Sum-rule bounds on the Van Vleck susceptibility of trans-nitrous acid

trans-Nitrous acid, HONO, is a chain H–O–N–O′ with dihedral angle τ (0° is cis), with z pointing from O to N and H in the yz plane on the +y side. It has O–H = 0.97 Å, O–N = 1.40 Å, O′–N = 1.17 Å, ∠HON = 103°, ∠O′NO = 111° and τ = 180°. Ĥ is the Coulomb Hamiltonian of 8 electrons (16 more are frozen) in 8 orbitals: 1a″² 9a′² 2a″² 10a′² of Hartree–Fock (RHF) in aug-cc-pVDZ, and the 4 virtual combinations spanning their coupled response to a magnetic field along z. Its rounded integrals define a finite-basis problem, not the continuum one. Energies are in Eh, with totals counted from E(RHF) = −204.679 Eh. The Fock levels are 1a″ −0.689 (40% on N), 9a′ −0.624 (46% on O), 2a″ −0.529 (66% on O), 10a′ −0.460 (46% on O′), v₁ 0.116 (58% on N), v₂ 0.500, v₃ 0.933 and v₄ 1.006. Percentages are uncertified weights of orbitals on atoms and, below, of vectors in excitations i → a of the RHF determinant (only the largest are listed).

ψ is the lowest of 900 ¹A′ states (in Cs). An excited state n, at ω above it, has strength s = |⟨n|L_z|ψ⟩|², with the electrons' angular momentum taken about the centre of nuclear charge. Bound ξ_zz = ½Σs/ω in atomic units, from the sums m_k = Σsωᵏ, which are expectation values in ψ, and a sharp floor under ω. Bounds are rounded outwards. Widths are taken from the printed bounds; other table entries, intermediate steps and diagnostics use unrounded values.

L_z takes ψ into 864 excited ¹A″ states, as 23% 9a′ → v₃, 17% 1a″ → v₄ and 16% 10a′ → v₁. The lowest (93% 10a′ → v₁) has ω ≥ Δ = 0.173. Both ψ and Δ come from an untimed diagonalization, and are then verified. The sums are m₀ = 5.22315, m₁ = 4.96843, m₂ = 5.67356 and m₃ = 6.90081. Putting every ω at Δ gives Unsöld's ξ_zz ≤ ½m₀/Δ = 2.6116/0.173 ≈ 15.1. The mean is a₁ = m₁/m₀ = 0.95123, so by convexity ξ_zz ≥ 2.6116/0.95123 ≈ 2.74. With the variance b₁² = m₂/m₀ − a₁² ≈ 0.18139, the worst case is a 2×2 matrix with elements a₁, b₁ and a* that has one level at Δ. That needs a* = 0.173 + 0.18139/(0.95123 − 0.173) ≈ 0.4061, so ξ_zz ≤ 2.6116/(0.95123 − 0.18139/0.4061) ≈ 5.18. From m₃ the true element is a₂ ≈ 0.6362, and 2.6116/(0.95123 − 0.18139/0.6362) ≈ 3.92 is a lower bound again. In general the sums through m_2k fix k Lanczos steps, and ξ_zz = ½m₀/(a₁ − b₁²/(a₂ − b₂²/…)). As the derivatives of 1/ω alternate in sign, this is too low when cut off after a_k (Gauss), and too high when closed by the a* that puts a pole at Δ (Radau):
k | a_k | b_k | a* | ξ_zz ≥ | ≤ | width/middle
1 | 0.9512 | 0.4259 | 0.4061 | 2.74 | 5.18 | 62%
2 | 0.6362 | 0.3409 | 0.6781 | 3.92 | 4.66 | 17%
3 | 1.337 | 0.7818 | 1.101 | 4.20 | 4.51 | 7.1%
4 | 1.618 | 0.7714 | 1.322 | 4.35 | 4.48 | 2.9%
5 | 2.244 | 1.132 | 1.562 | 4.411 | 4.462 | 1.1%
6 | 2.623 | 1.255 | 1.659 | 4.433 | 4.456 | 0.52%
7 | 2.792 | 1.563 | 2.328 | 4.442 | 4.454 | 0.27%
8 | 3.326 | 1.559 | 2.609 | 4.4479 | 4.4527 | 0.11%
9 | 3.713 | 1.574 | 2.417 | 4.4505 | 4.4524 | 0.043%

The 9 steps take 9 ms. At k = 2, Gauss puts the rounded strengths 1.706 at 0.340 and 3.518 at 1.248, and Radau 0.891 at 0.173, 1.643 at 0.777 and 2.689 at 1.316. The uncertified spectrum's main lines are 0.653 at 0.174 (93% 10a′ → v₁), 0.482 at 0.354 (81% 9a′ → v₁) and 1.29 at 1.218 (61% 9a′ → v₃). Radau's pole at Δ gives 55% of its bound, and the real level 42% of ξ_zz. The upper side has 28% of the unrounded slack.

For comparison, coupled Hartree–Fock with all electrons and all of aug-cc-pVDZ gives ξ_zz = 10.2 (uncertified).